The vorticity at which a superconducting ring nucleates in a non-uniform field

The linearized Ginzburg–Landau operator H = (−i∇ − A)² − 16r² acts on the continuum ring 1/3 < r < 1, with ψ = 0 at r = 1/3 and ∂ψ/∂r = 0 at r = 1. The field is B = −2 + 12r², in the hole too, plus a line of 0.5 flux quanta at the centre, so A_φ = 0.5/r − r + 3r³. Which angular factor e^(imφ) has the lowest level E, and what is E?

Bounds are rounded outwards (lower ones down, upper ones up). Gaps come from the printed numbers.

The enclosed flux is Φ = 0.5 − r² + 3r⁴ quanta, and sector m has the potential (m − Φ)²/r² − 16r². Since 5/12 ≤ Φ ≤ 2.5, any m < 0 or m > 3 has a higher potential everywhere than the nearer of those two, and can't be lowest. Put r = 1/3 + (2/3)x and call the radial function f(x). For f > 0 obeying the boundary conditions, a sector's lowest level lies within the range of Hf/f (Barta). When its numerator and denominator are expanded in x^j(1 − x)^(n − j), with n the larger degree, Hf/f is a weighted mean of the ratios of their coefficients. Numerical solutions suggest separating the sectors at −6.4.

m = 1: Hf = [−(729 + 2916x + 2916x²)f″ − (1458 + 2916x)f′ + (385 − 4112x − 15248x² − 22784x³ − 11648x⁴ + 2560x⁵ + 5632x⁶ + 4096x⁷ + 1024x⁸)f]/(324 + 1296x + 1296x²), with f′(1) = 0.
  f = x(9 − 9x + 18x² − 31x³ + 42x⁴ − 42x⁵ + 23x⁶ − 5x⁷), f′ = 9 − 18x + 54x² − 124x³ + 210x⁴ − 252x⁵ + 161x⁶ − 40x⁷,
  Hf/f = (−22779 − 57969x + 87498x² − 544519x³ + 244964x⁴ + 1563092x⁵ − 2346101x⁶ + 913451x⁷ + 131936x⁸ + 38864x⁹ − 133504x¹⁰ + 20864x¹¹ − 12288x¹² + 23040x¹³ + 3072x¹⁴ − 5120x¹⁵)/(2916 + 8748x + 5832x² + 1620x³ − 3240x⁴ + 648x⁵ + 7452x⁶ − 26244x⁷ + 23328x⁸ − 6480x⁹).
The ratios are −22779/2916 ≈ −7.81, −399654/52488 ≈ −7.61, −3115863/434484 ≈ −7.17, −15046669/2200284 ≈ −6.84, −51658471/7635708 ≈ −6.77, −133088436/19253376 ≈ −6.91, −260538104/36470088 ≈ −7.14, −387034009/52877772 ≈ −7.32, −435255885/59168556 ≈ −7.36, −370189542/51056568 ≈ −7.25, −237620979/33645780 ≈ −7.06, −114121791/16596900 ≈ −6.88, −40032873/5921748 ≈ −6.76, −9721296/1441152 ≈ −6.75, −1446822/213840 ≈ −6.77, −95499/14580 ≈ −6.55, all below −6.4.

m = 0: Hf = [−(729 + 2916x + 2916x²)f″ − (1458 + 2916x)f′ − (47 + 4976x + 12656x² + 15872x³ + 8192x⁴ − 2560x⁵ − 5632x⁶ − 4096x⁷ − 1024x⁸)f]/(324 + 1296x + 1296x²).
  f = x(2 − 2x + 3x² − 3x³ + x⁴), f′ = 2 − 4x + 9x² − 12x³ + 5x⁴,
  Hf/f = (−1552 − 25896x + 13659x² + 53139x³ − 80627x⁴ + 6880x⁵ + 16528x⁶ + 13312x⁷ − 5120x⁸ − 4096x⁹ − 3584x¹⁰ + 1024x¹¹ + 1024x¹²)/(648 + 1944x + 972x² + 324x³ + 324x⁴ − 2592x⁵ + 1296x⁶).
The ratios are −1552/648 ≈ −2.40, −44520/9720 ≈ −4.58, −373629/65124 ≈ −5.74, −1575991/259524 ≈ −6.07, −4028801/688500 ≈ −5.85, −6860916/1283040 ≈ −5.35, −8258802/1720440 ≈ −4.80, −7313706/1668600 ≈ −4.38, −4843746/1158624 ≈ −4.18, −2346732/560520 ≈ −4.19, −777681/179172 ≈ −4.34, −158679/34020 ≈ −4.66, −15309/2916 ≈ −5.25, all above −6.4.

m = 2: Hf = [−(729 + 2916x + 2916x²)f″ − (1458 + 2916x)f′ + (6649 − 3248x − 17840x² − 29696x³ − 15104x⁴ + 2560x⁵ + 5632x⁶ + 4096x⁷ + 1024x⁸)f]/(324 + 1296x + 1296x²).
  f = x(10 − 10x + 32x² − 64x³ + 99x⁴ − 119x⁵ + 90x⁶ − 38x⁷ + 7x⁸), f′ = 10 − 20x + 96x² − 256x³ + 495x⁴ − 714x⁵ + 630x⁶ − 304x⁷ + 63x⁸,
  Hf/f = (−15158 − 122298x + 396356x² − 1554908x³ + 1919575x⁴ + 1357781x⁵ − 5911798x⁶ + 5201484x⁷ − 1064813x⁸ − 206256x⁹ − 332240x¹⁰ + 266240x¹¹ − 82176x¹² + 50688x¹³ − 24064x¹⁴ − 10240x¹⁵ + 7168x¹⁶)/(3240 + 9720x + 10368x² + 7776x³ − 9396x⁴ + 6804x⁵ + 3240x⁶ − 49896x⁷ + 69660x⁸ − 40176x⁹ + 9072x¹⁰).
The ratios are −15158/3240 ≈ −4.68, −364826/61560 ≈ −5.93, −3257074/544968 ≈ −5.98, −17335694/2987928 ≈ −5.80, −65458983/11354580 ≈ −5.76, −185763473/31694652 ≈ −5.86, −400881747/67195332 ≈ −5.97, −660695559/110320380 ≈ −5.99, −839039495/141627852 ≈ −5.92, −830839452/142453728 ≈ −5.83, −646613412/111702240 ≈ −5.79, −393608916/67449024 ≈ −5.84, −182854881/30696732 ≈ −5.96, −61823817/10164204 ≈ −6.08, −14114655/2305908 ≈ −6.12, −1935495/319788 ≈ −6.05, −124659/20412 ≈ −6.11, all above −6.4.

m = 3: Hf = [−(729 + 2916x + 2916x²)f″ − (1458 + 2916x)f′ + (18745 − 2384x − 20432x² − 36608x³ − 18560x⁴ + 2560x⁵ + 5632x⁶ + 4096x⁷ + 1024x⁸)f]/(324 + 1296x + 1296x²).
  f = x(1 − x + 3x² − 2x³), f′ = 1 − 2x + 9x² − 8x³,
  Hf/f = (11455 − 57579x + 41103x² + 32494x³ − 38480x⁴ − 47840x⁵ + 20608x⁶ + 43264x⁷ + 8704x⁸ − 5120x¹⁰ − 2048x¹¹)/(324 + 972x + 972x² + 1944x³ + 1296x⁴ − 2592x⁵).
The ratios are 11455/324 ≈ 35.35, 68426/4536 ≈ 15.09, 95338/28512 ≈ 3.34, −298559/107892 ≈ −2.77, −1428150/275400 ≈ −5.19, −2754096/496368 ≈ −5.55, −3293568/637632 ≈ −5.17, −2775978/576072 ≈ −4.82, −1662849/354132 ≈ −4.70, −605394/139320 ≈ −4.35, −79218/31104 ≈ −2.55, 6561/2916 ≈ 2.25, all above −6.4.

So the ground state has m = 1. Polynomials fitted to flatten Hf/f about the numerical energies, checked exactly, for it and for m = 2, which lies about 0.879 higher:
degree | E ≥ | E ≤ | m = 2 level ≥ | ≤ | E's gap/splitting | seconds
3 | −14 | 15 | −16 | 35 | 33 | 0.008
4 | −10.2 | −0.9 | −13 | 5 | 11 | 0.02
6 | −7.5 | −6.1 | −7.7 | −4.0 | 1.6 | 0.02
8 | −6.94 | −6.81 | −6.19 | −5.79 | 0.15 | 0.03
11 | −6.8790 | −6.8756 | −6.007 | −5.991 | 0.0039 | 0.04
15 | −6.877328 | −6.877300 | −5.99885 | −5.99869 | 3.2e-5 | 0.06
20 | −6.877314119 | −6.877314065 | −5.99877426 | −5.99877386 | 6.1e-8 | 0.1

The candidate sectors' lowest levels are about −4.698 (m = 0), −6.8773 (m = 1), −5.9988 (m = 2) and −2.367 (m = 3). The commutator bound H ≥ B − 16r² would claim −6, which is false here: it omits a boundary term.

The lowest sector as B is scaled, with the flux line fixed:
factor | m | lower | upper
0.3 | 1 | −7.3253 | −7.3252
0.55 | 1 | −7.3160 | −7.3159
0.85 | 1 | −7.0831 | −7.0830
1 | 1 | −6.8774 | −6.8773
1.1 | 1 | −6.7078 | −6.7077